First hole band in a continuum model of twisted bilayer MoTe₂ at 2°

Take a moiré period of 10.1 nm and a mass of 0.6 mₑ, rounded so that a wave p = (h, j), in reciprocal vectors 60° apart, costs 33|p|² = 33(h² + hj + j²) meV. Summing over g = (1, 0), (−1, 1), (0, −1), and with illustrative couplings, one valley's holes see −30 Σ cos(g·r + 75°) in layer 1 and −30 Σ cos(g·r − 75°) in layer 2. Tunnelling out of layer 2 multiplies by −6 Σ exp(iq·r), over q = (−1/3, −1/3), (2/3, −1/3), (−1/3, 2/3). Bloch vector k has p = k + G + K in layer 1 and k + G − K in layer 2, with K = (1/3, 1/3). G is any reciprocal vector. With bands E₁(k) ≤ E₂(k) ≤ …, bound the first one's width W and the gap Δ = min E₂ − max E₁, and test whether the band is topological.

Bounds not marked as approximate are rounded outwards (lower ones down, upper ones up), scaled squared distances up and margins down. Percentages and bounds on W and Δ come from the printed numbers.

The potential is at least −63.7 and the tunnelling at most 18 in norm, so H ≥ 33|p|² − 81.7. Using that on the waves beyond a cutoff, in the Schur complement, gives a lower matrix to set against Ritz's. At Γ and ±K, combine each wave with its turns by 120°, which takes (1, 0) to (−1, 1), and by 240°, weighted by 1, ωᵐ and ω²ᵐ, with ω = exp(2πi/3). H conserves this rotation index m, and the waves with |p|² ≤ 1/3 give these small matrices:

k | m | layer: diagonal entry | size of coupling | lowest level ≤ | with more waves
Γ | 0 | 1: 11 − 30 cos 75° ≈ 3.24; 2: 11 − 30 cos 75° ≈ 3.24 | 12 | −8.76 | [−15.21, −15.20]
Γ | 1 | 1: 11 − 30 cos 195° ≈ 39.98; 2: 11 − 30 cos 195° ≈ 39.98 | 6 | 33.98 | [1.74, 1.75]
Γ | 2 | 1: 11 − 30 cos 315° ≈ −10.21; 2: 11 − 30 cos 315° ≈ −10.21 | 6 | −16.21 | [−24.66, −24.65]
K | 0 | 1: 11 − 30 cos 75° ≈ 3.24; 2: 0 | 6√3 | −8.89 | [−25.88, −25.87]
K | 1 | 1: 11 − 30 cos 315° ≈ −10.21 | – | −10.21 | [−23.25, −23.24]
K | 2 | 1: 11 − 30 cos 195° ≈ 39.98 | – | 39.98 | [3.80, 3.81]

Inversion with the layers swapped gives −K the levels of K, with the same m. In the whole zone |k| ≤ 1/√3, and one lower matrix serves for all levels below −20 if the omitted waves lie higher:

waves | omitted waves at least | upper − lower for E₁ and E₂ at the corners
24 | 33(√(13/3) − 1/√3)² − 81.7 ≈ −7 | up to about 24
42 | 33(√(19/3) − 1/√3)² − 81.7 ≈ 42 | up to about 0.56
72 | 33(√(31/3) − 1/√3)² − 81.7 ≈ 148 | up to about 0.012
108 | 33(√(49/3) − 1/√3)² − 81.7 ≈ 314 | up to about 8.2×10⁻⁵

The symmetry k → −k, the rotations and a mirror with complex conjugation leave 1/12 of the zone, a triangle with corners Γ = (0, 0), M = (1/2, 0) and K = (1/3, 1/3). Cut it into cells, and let μ ≤ E₁ be the lower matrix's least eigenvalue. For any point c, μ − 33|k − c|² is concave in k, so its least value at the corners bounds the whole cell. With rounded entries, four triangles give E₁ ≥ −26.52:

corners | μ there | c | 33 × squared distance to c | least difference
Γ, (1/4, 0), (1/6, 1/6) | −24.66, −25.28, −25.41 | (0.11, 0.1) | 1.10, 0.52, 0.38 | −25.80
(1/6, 1/6), (1/3, 1/12), K | −25.41, −25.62, −25.88 | (0.28, 0.25) | 0.97, 0.72, 0.47 | −26.38
(1/4, 0), M, (1/6, 1/6) | −25.28, −25.71, −25.41 | (0.35, 0.07) | 0.73, 0.56, 0.84 | −26.27
(1/3, 1/12), M, K | −25.62, −25.71, −25.88 | (0.41, 0.18) | 0.75, 0.81, 0.59 | −26.52

From above, freeze each cell's lowest state at its centre. Its energy is convex in k, so the corners prove E₁ ≤ −23.95:

corners | frozen state's energy there
Γ, (1/4, 0), (1/12, 1/12) | −23.95, −24.68, −24.82
(1/12, 1/12), (1/4, 0), (1/6, 1/6) | −24.68, −25.00, −25.16
(1/6, 1/6), M, K | −24.64, −24.77, −25.06
(1/4, 0), M, (1/6, 1/6) | −24.99, −24.88, −24.84

E₂ is bounded from below like E₁, after adding to the lower matrix a large multiple of the projector on the centre's lowest state, which has rank one. Conversely, E₁ ≤ −25.87650 at K, E₁ ≥ −24.65271 at Γ and E₂ ≤ −23.24472 at K, so Δ ≤ 1.40799 and W ≥ 1.22379. The slack is the distance to that, as a share of it. Now bisect the worst cell repeatedly, each half keeping its parent's bound if that is better. Here the corner values and distances aren't rounded.

triangles, at most | min E₁ ≥ | max E₁ ≤ | min E₂ ≥ | W ≤ | slack | time
4 | −26.48 | −23.95 | −24.22 | 2.53 | 107% | 0.3 s
16 | −25.908 | −24.651 | −23.379 | 1.257 | 2.7% | 1.1 s
64 | −25.87653 | −24.65194 | −23.24769 | 1.22459 | 0.065% | 3.8 s
256 | −25.87653 | −24.65194 | −23.24475 | 1.22459 | 0.065% | 9.9 s

So 1.22379 ≤ W ≤ 1.22459 and 1.40719 ≤ Δ ≤ 1.40799 meV. The band is isolated, with Δ/W ≥ 1.1, and has m = 2, 0 and 0 at Γ, K and −K. Up to sign, their sum is the Chern number modulo 3, so it isn't zero.

As the phase varies from its 75°, these are the lowest state's m and the least margin by which it lies below the next:

phase | Γ | K | −K
10° | 0, by 31 | 0, by 31 | 0, by 31
40° | 0, by 30 | 0, by 30 | 0, by 30
70° | 2, by 2.6 | 0, by 4.9 | 0, by 4.9
100° | 2, by 1.9 | 0, by 0.42 | 0, by 0.42
130° | 2, by 2.0 | 0, by 0.30 | 0, by 0.30
160° | 2, by 3.4 | 0, by 1.0 | 0, by 1.0

So bands 1 and 2 touch at Γ between 40 and 70°.